One qubit and one mode with anisotropic coupling

With Pauli matrices X, Y, Z and an untruncated oscillator a, in units of a's quantum,
H = 1.5Z + a†a + [(X − 0.5iY)a† + h.c.].
Bound the ground energy E from below, by sums of squares and by constraints on the ground state's moments.

Bounds are rounded outwards (lower ones down, upper ones up). Gaps and percentages come from the printed numbers, unless stated otherwise.

H is real and commutes with Z(−1)^(a†a). A Ritz state with up to 10 quanta gives E ≤ −1.6373337, which is S ≈ 0.137 below the uncoupled level at −1.500. Dropping the square A†A with A = X − 0.5iY + a leaves −1.25 + 0.5Z, so E ≥ −1.7500, a gap of 0.82 S.

Any other squares A†A may be dropped too, if what remains acts on the qubit alone. Letting A combine a, a† and qubit operators of the same symmetry gives −1.6492, closing 89% of that gap. Further terms in A, the best pair first:
Za and Za†: −1.6421, 96% closed.

Rounded, such a certificate is H = R + Σ Qᵢⱼvᵢ†vⱼ, with Q positive semidefinite and given by its lower triangle:
v = (X, iY, a, a†, Za, Za†),
Q = [0.81; −0.763, 0.81; 0.451, −0.299, 0.486; 0.049, −0.049, 0, 0.014; −0.299, 0.451, 0.013, 0, 0.486; −0.049, 0.049, 0, −0.013, 0, 0.014].
Expanding reproduces H's terms with oscillators, here up to adjoints:
Xa: 0.451 + 0.049 + 0.451 + 0.049 = 1
iYa: 0.299 − 0.049 + 0.299 − 0.049 = 0.5
a†a: 0.486 + 0.014 + 0.486 + 0.014 = 1
Za†a: 2·0.013 − 2·0.013 = 0
What remains is R = −1.648, so E ≥ −1.648. This short version closes 91% of the first gap.

Allowing every A that is linear in the oscillator is the same as minimizing ⟨H⟩ over moments of degree 2 with all ⟨A†A⟩ ≥ 0, and gives −1.6421. An eigenstate also has ⟨[H, O]⟩ = 0, which that optimum violates. For example, with shares from unrounded bounds:
[H, Xa] = −1 − 0.5Z − Xa + 3iYa + Za² − Za†a has the mean 0.011. Imposed alone, it closes 1.9% of what is left.
[H, iYa] = −0.5 − Z + 3Xa − iYa − 2(Za² + Za†a) has the mean 0.011. Imposed alone, it closes under 1% of what is left.
A ground state has ⟨O†[H, O]⟩ ≥ 0 as well, since O cannot lower its energy. One case limits the fourth moment:
O = a²: ⟨2Xa†²a − iYa†²a + 2a†²a²⟩ ≤ 0.

In the table O runs over the products whose commutator fits the degree, and ⟨Oᵢ†[H, Oⱼ]⟩ is a positive matrix.
constraints | moments | lower bound | gap/S | time
degree 2: squares | 7 | −1.6421 | 0.035 | 10 ms
and [H, O] | 7 | −1.6386 | 0.0092 | 10 ms
and O†[H, O] | 7 | −1.6386 | 0.0092 | 20 ms
degree 4: squares alone | 17 | −1.6421 | 0.035 | 20 ms
and O†[H, O] for O = a² | 17 | −1.63747 | 9.9e-4 | 20 ms
and [H, O] | 17 | −1.637389 | 4.0e-4 | 20 ms
and O†[H, O] | 17 | −1.6373373 | 2.6e-5 | 30 ms
Squares of degree 4 alone gain nothing, as their quartic terms cannot cancel. The solver's residuals are bounded with the ground state's ‖aᵏψ‖ ≤ 1.5ᵏ, which follows from taking those powers for O. Maximizing ⟨H⟩ under the last row's constraints gives E ≤ −1.63717 with no trial state.

With ⟨H⟩ held below the Ritz bound, the sixth row encloses these moments of the equal mixture of ground states:
moment | first row's optimum (uncertified) | proved
⟨Z⟩ | −0.857 | [−0.8640, −0.8632]
⟨Xa⟩ | −0.395 | [−0.371, −0.369]
⟨iYa⟩ | 0.168 | [0.1596, 0.1599]
⟨a²⟩ | 0.479 | [0.4497, 0.4507]
⟨a†a⟩ | 0.264 | [0.238, 0.240]